Necessary and sufficient conditions for the well e^(−√r) to bind in two dimensions

In the continuum in two dimensions, H = −∇² − g v(r) (ħ = 1, mass ½), with v(r) = e^(−√r). For angular momenta m = 1, 2, 4, 5, 6, 7 and 8, bound the coupling at which the first bound state appears.

Bounds and their coefficients are rounded outwards (lower bounds down, sufficient couplings up). The table of lower bounds and the errors come from the printed numbers.

With t = ln r and λ = m, a sector binds exactly when some w(t), which stands for the radial function, has ∫(w′² + λ²w²) dt < g∫q w² dt, where q = r²v. Hölder's inequality and the sharp Sobolev inequality on the line then require g^p I(p) ≥ C(2λ)^(2p−1), with I(p) = ∫q^p dt and C = p^p Γ(p)²/((p − 1)^(p−1) Γ(2p)) (Glaser–Martin–Grosse–Thirring). p = 1 is Bargmann's condition.

I(1) = ∫ r e^(−√r) dr = 12, so g ≥ λ/6
I(5/4) = ∫ r^(3/2) e^(−5√r/4) dr = 15.72864, so g ≥ 0.28445λ^(6/5)
I(3/2) = ∫ r²e^(−3√r/2) dr = 5120/243 ≈ 21.0700, so g ≥ 0.33476λ^(4/3)
I(2) = ∫ r³e^(−2√r) dr = 315/8 = 39.375, so g ≥ 0.36803λ^(3/2)
I(3) = ∫ r⁵e^(−3√r) dr = 985600/6561 ≈ 150.221, so g ≥ 0.36324λ^(5/3)
I(4) = ∫ r⁷e^(−4√r) dr = 638512875/1048576 ≈ 608.933, so g ≥ 0.34541λ^(7/4)
I(6) = ∫ r¹¹e^(−6√r) dr = 2505147019375/229582512 ≈ 10911.8, so g ≥ 0.31679λ^(11/6)
p → ∞ is Hardy's bound. q peaks at r ≈ 16.0, where dq/dr = (2r − r^(3/2)/2)e^(−√r) vanishes, and q ≤ 4.6889 gives g ≥ 0.21326λ².

The resulting lower bounds on g are:
m | p = 1 | 5/4 | 3/2 | 2 | 3 | 4 | 6 | ∞
1 | 0.166 | 0.284 | 0.334 | 0.3680 | 0.3632 | 0.345 | 0.316 | 0.213
2 | 0.333 | 0.653 | 0.843 | 1.04 | 1.153 | 1.1618 | 1.128 | 0.853
4 | 0.666 | 1.50 | 2.12 | 2.94 | 3.66 | 3.90 | 4.0229 | 3.41
5 | 0.833 | 1.96 | 2.86 | 4.11 | 5.31 | 5.77 | 6.056 | 5.33
6 | 1.00 | 2.44 | 3.64 | 5.40 | 7.19 | 7.94 | 8.46 | 7.67
7 | 1.16 | 2.93 | 4.48 | 6.81 | 9.30 | 10.4 | 11.22 | 10.4
8 | 1.33 | 3.44 | 5.35 | 8.32 | 11.6 | 13.1 | 14.33 | 13.6

Any trial w gives a sufficient coupling, the left side's integral over the right's. Calogero's has a kink at r = R, and the Sobolev optimizers are smooth.
m = 1: min(r/R, R/r) with R = 15 gives 2/3.9524, or 0.507. sech(ln(r/15)) gives (8/3)/7.12761, or 0.3742.
m = 2: min(r/R, R/r)² with R = 16 gives 4/2.2185, or 1.81. sech³(2 ln(r/15)/3) gives (256/35)/6.27167, or 1.1663.
m = 4: min(r/R, R/r)⁴ with R = 16 gives 8/1.1546, or 6.93. sech⁵(4 ln(r/15)/5) gives (4096/231)/4.39937, or 4.0305.
m = 5: min(r/R, R/r)⁵ with R = 16 gives 10/0.92863, or 10.77. sech⁸(5 ln(r/15)/8) gives (65536/2431)/4.41412, or 6.108.
m = 6: min(r/R, R/r)⁶ with R = 16 gives 12/0.77614, or 15.47. sech⁸(3 ln(r/16)/4) gives (393216/12155)/3.76251, or 8.5981.
m = 7: min(r/R, R/r)⁷ with R = 16 gives 14/0.66646, or 21.1. sech⁸(7 ln(r/16)/8) gives (458752/12155)/3.27138, or 11.537.
m = 8: min(r/R, R/r)⁸ with R = 16 gives 16/0.58384, or 27.5. sech⁸(ln(r/16)) gives (524288/12155)/2.88974, or 14.927.

A validated node count gives the true thresholds, and relative errors are measured from the middle of its interval. The table has them for the better upper bound and for the best finite p above. Its last columns share out the latter's loss, unless that is negligible, between the two inequalities, in the true state (uncertified).
m | between | upper bound's error | p | its error | Hölder's share | Sobolev's
1 | 0.37177 and 0.37178 | 0.65% | 2 | 1.0% | 62% | 38%
2 | 1.16449 and 1.16450 | 0.16% | 4 | 0.23% | 64% | 36%
4 | 4.02673 and 4.02674 | 0.094% | 6 | 0.095% | 61% | 39%
5 | 6.0972 and 6.0973 | 0.18% | 6 | 0.68% | 53% | 47%
6 | 8.59431 and 8.59432 | 0.044% | 6 | 1.6% | 53% | 47%
7 | 11.5178 and 11.5179 | 0.17% | 6 | 2.6% | 52% | 48%
8 | 14.8678 and 14.8679 | 0.40% | 6 | 3.6% | 52% | 48%